The 1sσ level of MgH¹²⁺ at R = 0.4 bohr

An electron in ℝ³ has H = −½Δ − 12/r_A − 1/r_B in atomic units, with A and B fixed 0.4 apart. In ξ = (r_A+r_B)/0.4 and η = (r_B−r_A)/0.4, 1sσ has axial angular momentum m = 0, no node in ξ and no node in η. We enclose the 1sσ eigenvalue E.

Bounds are rounded outwards (lower ones down, upper ones up). Gaps and percentages come from the printed numbers, unless stated otherwise.

At R = 0 the level is the 1s state of charge 13, at −169/2. At large R, 1sσ becomes A's n = 1 parabolic state with n₁ = 0, n₂ = 0, at −72. The multipole series −72 − 1/R estimates −74.5000, without proof.

With E = −(25/2)p², 2r_Ar_B(H−E) splits into
X = −∂(ξ²−1)∂ + p²(ξ²−1) − 5.2ξ on ξ > 1 and Y = −∂(1−η²)∂ + p²(1−η²) − 4.4η on |η| < 1.
Let α be X's lowest eigenvalue, and β Y's lowest. Both grow with p, and they cancel at the p of 1sσ. So any p and λ with α ≥ λ ≥ −β prove E ≥ −(25/2)p², and the reverse inequalities prove the reverse.

For a lower bound take p = 2.45 and λ = −0.38, and put ν = 5.2/2p = 52/49 and x = 4.9(ξ−1). Expand in Laguerre functions, f = e^(−x/2) Σ cₖLₖ(x). X is the diagonal 9.8(k+1/2) − ν(ν−1) − 5.2, plus D†D with D = x d/dx + x/2 − 3/49. D†D is a sum of squares that link neighbouring k. Dropping the squares that reach k ≥ 2 can only lower X + 0.38. It leaves a diagonal tail ≥ 19.6 and this form, exact in the proof and rounded here:
0.01503c₀² + 9.815c₁² + (0.06122c₀ + c₁)².
Gaussian elimination, here and below on the exact form, gives the pivots 0.0188 (c₀), 10.6 (c₁). Each negative one counts an eigenvalue under λ, and with no negative pivot, α ≥ −0.38.

On series Σ (2l+1)uₗPₗ(η) of Legendre polynomials, Y − 0.38 has the form Σ [(2l+1)(l²+l−4.78)uₗ² + 4.4(l+1)(uₗ−uₗ₊₁)² + 6.0025(l+1)(l+2)(uₗ−uₗ₊₂)²/(2l+3)]. Dropping the squares that reach l ≥ 6 leaves a tail ≥ 37.22 and this symmetric 6×6 band matrix:
l | diagonal | to l+1 | to l+2 | pivot
0 | 3.622 | −4.4 | −4.002 | 3.62
1 | 12.06 | −8.8 | −7.203 | 6.72
2 | 42.39 | −13.2 | −10.29 | 10.2
3 | 101.9 | −17.6 | −13.34 | 18.0
4 | 186.9 | −22 | – | 60.3
5 | 312.8 | – | – | 251
With no negative pivot, β ≥ 0.38 and E ≥ −(25/2)(2.45)² ≥ −75.1.

For an upper bound keep every square, but set the coefficients with k ≥ 2 or l ≥ 6 to zero, which can only raise α and β. At p = 2.43, λ = −0.4 and ν = 260/243, X + 0.4 gives
−0.01485c₀² + 9.705c₁² + (0.06996c₀ + c₁)² + (−0.9300c₁)²,
which is about −0.010 at (c₀, c₁) = (1, 0), so α < −0.4. Y − 0.4 gives Σ [(2l+1)(l²+l−4.8)uₗ² + 4.4(l+1)(uₗ−uₗ₊₁)² + 5.9049(l+1)(l+2)(uₗ−uₗ₊₂)²/(2l+3)], which is about −2.5 at (u₀, u₁, u₂, u₃, u₄, u₅) = (25, 15, 6, 2, 0, 0). So β < 0.4 and E < −73.8.

Keeping N Laguerre and L Legendre terms, and tuning p, gives these bounds on E. The spreads are the distances between the two bounds on α, and on β, at the true p.
N | L | α spread | β spread | lower | upper | gap/(−E) | time
0 | 0 | – | – | −274 | none | – | 7 ms
2 | 2 | 3×10⁻⁵ | 5 | −196 | −60 | 183% | 9 ms
2 | 4 | 3×10⁻⁵ | 0.4 | −81.4 | −74.0 | 9.9% | 7 ms
2 | 6 | 3×10⁻⁵ | 0.003 | −74.551 | −74.501 | 0.067% | 7 ms
2 | 8 | 3×10⁻⁵ | 6×10⁻⁶ | −74.50443 | −74.50390 | 0.00071% | 8 ms
3 | 10 | 7×10⁻⁷ | 3×10⁻⁹ | −74.5039729 | −74.5039630 | 1.3×10⁻⁵% | 10 ms
4 | 10 | 3×10⁻⁸ | 3×10⁻⁹ | −74.50396512 | −74.50396467 | 6.0×10⁻⁷% | 9 ms
The first row, with no squares, solves 2p + 2.6/p − 6.76/p² = 9.6. With long cuts but one whole group of squares omitted, the bound is −150 without p²(1−η²) (101% too low), −94.0 without 4.4(1−η) (26% too low) and −74.562 without D†D (0.078% too low). The estimate −74.5000 was 0.0053% too high.

Uncertified, the eigenfunctions of X and Y for 1sσ have ⟨ξ⟩ = 1.207, ⟨ξ²⟩ = 1.500, ⟨η⟩ = 0.790 and ⟨η²⟩ = 0.668. So ⟨1/r_A⟩ = 5(1.207 + 0.790)/(1.500 − 0.668) = 12.0, ⟨1/r_B⟩ = 5(1.207 − 0.790)/(1.500 − 0.668) = 2.51. Their unrounded values give ⟨−½Δ⟩ = 72.0 and, by the virial theorem, dE/dR = 6.3.

Changing the number of ξ nodes from 0, cuts that reach a gap of 0.01% before rounding give:
level | ξ, η nodes | p | N | L | E
1sσ | 0, 0 | 2.4 | 2 | 7 | [−74.507, −74.503]
2sσ | 1, 0 | 1.2 | 3 | 6 | [−19.471, −19.469]
3sσ | 2, 0 | 0.84 | 5 | 5 | [−8.8608, −8.8601]
4sσ | 3, 0 | 0.64 | 8 | 5 | [−5.0513, −5.0511]
5sσ | 4, 0 | 0.51 | 14 | 5 | [−3.2603, −3.2602]
Written as −169/(2(n−δ)²), their midpoints have the quantum defects δ ≈ −0.065, −0.083, −0.088, −0.090 and −0.091.